A moment hierarchy for spins 3/2 on a truncated tetrahedron with capped hexagons

All 16 sites have spin s = 3/2. H = Σ J Sᵢ·Sⱼ over 42 bonds:
J = 1 on the path 1–2–…–16, 1–3, 1–5, 1–6, 1–13, 2–10, 2–12, 2–13, 3–5, 3–10, 4–8, 4–9, 4–10, 5–7, 5–8, 6–13, 6–14, 7–14, 7–15, 8–15, 9–11, 9–15, 10–12, 11–15, 11–16, 12–16, 13–16, 14–16
It has 4.3×10⁹ states and 24 site symmetries. Enclose its ground-state energy E₀.

Bounds are rounded outwards (lower ones down, upper ones up). Gaps and percentages come from the printed bounds.

Luttinger–Tisza. As a matrix, J + diag(μ) ⪰ 0 for μ = 2 on {1,2,3,4,6,7,8,9,11,12,14,16} and 2.4 on {5,10,13,15}. Then H + ½Σ μSᵢ² is a sum of squares, and E₀ ≥ −½Σ μ s(s+1) = −½(12×2×3.75 + 4×2.4×3.75) ≥ −63.000. With s² instead, unentangled states have ⟨H⟩ ≥ −37.800.

Or split H into solvable pieces and their symmetry images, and add up the minima. S(A) sums the spins on the sites A:
  0.25 S(1,2,3)² ≥ 0.25×(1/2)×(3/2) = 0.1875; likewise S(4,8,9)², S(6,7,14)² and S(11,12,16)²
  0.25 S(1,2,13)² ≥ 0.25×(1/2)×(3/2) = 0.1875 [12 images]
  0.25 S(1,5,6)² ≥ 0.25×(1/2)×(3/2) = 0.1875 [12 images]
Pairs in several pieces get their full J: 2×0.5 = 1 on 1–2, 1–5, 1–6 (and pairs equivalent by symmetry). Subtract the squares' s(s+1) terms, 21×3.75 = 78.75. So E₀ ≥ 4×0.1875 + 12×0.1875 + 12×0.1875 − 78.75 = −73.5. Luttinger–Tisza's optimum would make 0.25 S(1,5,6)² ≈ 0.04, below its minimum.

Matrix-product states of spin 0 keeping 10, 30, 100 and 300 multiplets (42 s) certify E₀ ≤ −46.098, −47.489, −48.136 and −48.400. From below, minimize ⟨H⟩ over moments that obey ⟨O†O⟩ ≥ 0 for O in a growing span of operators, and two commutator conditions that any ground state meets. Quadratics are Sᵢ·Sⱼ, Sᵢ×Sⱼ and the symmetric traceless tensors SᵢᵃSⱼᵇ (also with i = j). Gaps are relative to the best trial energy, −48.400:
  the identity and the 16 spins, which is Luttinger–Tisza with the best μ (9 moments, <0.1 s): E₀ ≥ −63.000, gap 30%
  + quadratics on the 42 bonds (149 moments, <0.1 s): E₀ ≥ −52.110, gap 7.7%
  + quadratics on 96 pairs within distance 2 (350 moments, 0.3 s): E₀ ≥ −51.512, gap 6.4%
  + quadratics on all 120 pairs (357 moments, 0.5 s): E₀ ≥ −51.482, gap 6.4%
  + ⟨[H, Sᵢ·Sⱼ×Sₖ]⟩ = 0 (357 moments, 0.8 s): E₀ ≥ −51.455, gap 6.3%
  + ⟨[O†, [H, O]]⟩ ≥ 0 (357 moments, 3 s): E₀ ≥ −51.258, gap 5.9%
  + Sᵢ(Sⱼ·Sₖ) and Sᵢ·Sⱼ×Sₖ on connected sites (4109 moments, 50 s): E₀ ≥ −50.165, gap 3.6%
So −3.1354 ≤ E₀/16 ≤ −3.0250. Entanglement gains at least −37.8 + 48.4 = 10.6, and the enclosure's width, 1.765, is 17% of that.

The quadratics gain 11.518 in reaching −51.482. That bound falls to −53.886 (21% of the gain lost) without Sᵢ·Sⱼ, falls to −61.107 (84% of the gain lost) without Sᵢ×Sⱼ and barely changes without the tensors.

Uncertified mean ⟨Sᵢ·Sⱼ⟩ in the last relaxation (trial state in brackets), for 108 of the 120 pairs:
  distance 1: −1.22 (−1.15) on 12 pairs like 1–2, −1.07 (−1.00) on 24 pairs like 1–5, −1.66 (−1.75) on 6 pairs like 1–6
  distance 2: 0.85 (0.85) on 24 pairs like 1–4, −0.08 (−0.21) on 12 pairs like 1–8, 0.30 (0.05) on 12 pairs like 1–10, 1.02 (1.23) on 6 pairs like 5–10
  distance 3: −0.23 (−0.10) on 12 pairs like 1–9
The pieces' gap of 52% arises as the trial state's unrounded correlations give 0.25 S(1,2,3)² ≈ 1.09 against 0.1875, 0.25 S(1,2,13)² ≈ 1.2 against 0.1875 and 0.25 S(1,5,6)² ≈ 0.93 against 0.1875.

With ⟨H⟩ at most the trial energy, quadratics and commutators certify that in any ground state ⟨Sᵢ·Sⱼ⟩, averaged over the 24 pairs like 1–5, is in [−1.48, −0.71], out of [−3.75, 2.25]. Likewise S(S+1) ≤ 18.2, so the total spin is at most 3.